Five quantum particles joined as a network of 8 bonds: bounds from springs

Five distinguishable particles of mass 1, except that number 5 has mass 10, move in the three-dimensional continuum at zero total momentum. They are bonded along 12, 14, 15, 23, 25, 34, 35, 45, and H = Σpᵢ²/2mᵢ + Σ_bonds v(r), with ħ = 1. Bound the ground-state energy E for v = −1/r and v = r.

Bounds are rounded outwards (lower ones down, upper ones up), and the constants in their formulas in the safe direction. Percentages come from the printed numbers.

If the kinetic energy is at least Σap², with each p conjugate to its bond, then E is at least the sum of the lowest levels e(a) of ap² + v. The naive split divides each particle's 1/2m equally among its bonds. Any springs kr²/2 on the bonds give a split that wastes nothing: if their ground state has ⟨r²⟩ = (3/2)D on a bond, then a = kD²/2 and p = Σₗ⟨rₗ·r⟩pₗ/⟨r²⟩ (optimized Hall–Post). In the tables D, a and e are rounded down in turn, and sums count each bond of a row. For k = 1 the normal modes' z = ω² solve (5z − 7)(z − 3)²(z − 5) = 0, and are 1.40, 3, 3, 5, so Σω = ΣD ≈ 6.883.
bonds | naive a | D | a
12, 14, 23, 34 | 1/6 + 1/6 = 1/3 | 1.024563 | 0.524864
15, 25, 35, 45 | 1/6 + 1/80 = 43/240 | 0.696282 | 0.242404

For v = −1/r, scaling gives e(a) = −0.25/a. The best springs obey k ∝ 1/D^(3/2), solved by iteration (0.04 s) and rounded.
bond | naive e | e at k = 1 | tuned k | D | a | e
12 (×4) | −0.7500 | −0.4764 | 0.48 | 1.2994 | 0.4052 | −0.6170
15 (×4) | −1.3954 | −1.0314 | 1 | 0.7992 | 0.3193 | −0.7830
Summing over bonds gives E ≥ −8.5816 (naive), −6.0312 (k = 1) and −5.6000 (tuned k). Parabolas α + 0.34 kr²/2 that touch v lie above it, so envelope theory gives Σα + (3/2)Σω ≤ −7.4665 + 8.5381 × √0.34, and E ≤ −2.4879. A Gaussian with variances sD has ⟨H⟩ ≤ 2.1346/s − 6.3696/√s, so E ≤ −4.7516 at s = 0.449. Write it as exp(−ρ²/4s). Any function of this hyperradius ρ sees at most −0.71154∇² − 20.651/ρ in 12 dimensions, the operator that reproduces those terms, so E ≤ −4.9533. A sum of 50 Gaussians reaches −5.2258 (6.1 s).
Thus −5.6000 ≤ E ≤ −5.2258. Relative to the best upper bound, the three splits fall short by 64%, 15% and 7.2%, and the envelope misses by 52%. Tuning the springs closes 54% of the gap left at k = 1.

For v = r, scaling gives e(a) ≥ 2.3381 a^(1/3). The best springs obey k ∝ 1/√D, solved by iteration (0.04 s) and rounded.
bond | naive e | e at k = 1 | tuned k | D | a | e
12 (×4) | 1.621 | 1.88601 | 0.81 | 1.103444 | 0.493123 | 1.84720
15 (×4) | 1.318 | 1.45783 | 1 | 0.726115 | 0.263621 | 1.49918
Summing over bonds gives E ≥ 11.756 (naive), 13.37536 (k = 1) and 13.38552 (tuned k). Parabolas α + 0.946 kr²/2 that touch v lie above it, so envelope theory gives Σα + (3/2)Σω ≤ 4.725 + 9.720 × √0.946, and E ≤ 14.179. A Gaussian with variances sD has ⟨H⟩ ≤ 2.42986/s + 12.1443 √s, so E ≤ 13.424 at s = 0.543. Functions of its hyperradius see at most −0.809954∇² + 3.57948 ρ in 12 dimensions, so E ≤ 13.412. A sum of 50 Gaussians reaches 13.401 (8.2 s).
Thus 13.38552 ≤ E ≤ 13.401. Relative to the best upper bound, the three splits fall short by 12%, 0.19% and 0.12%, and the envelope misses by 5.8%. Tuning the springs closes 40% of the gap left at k = 1.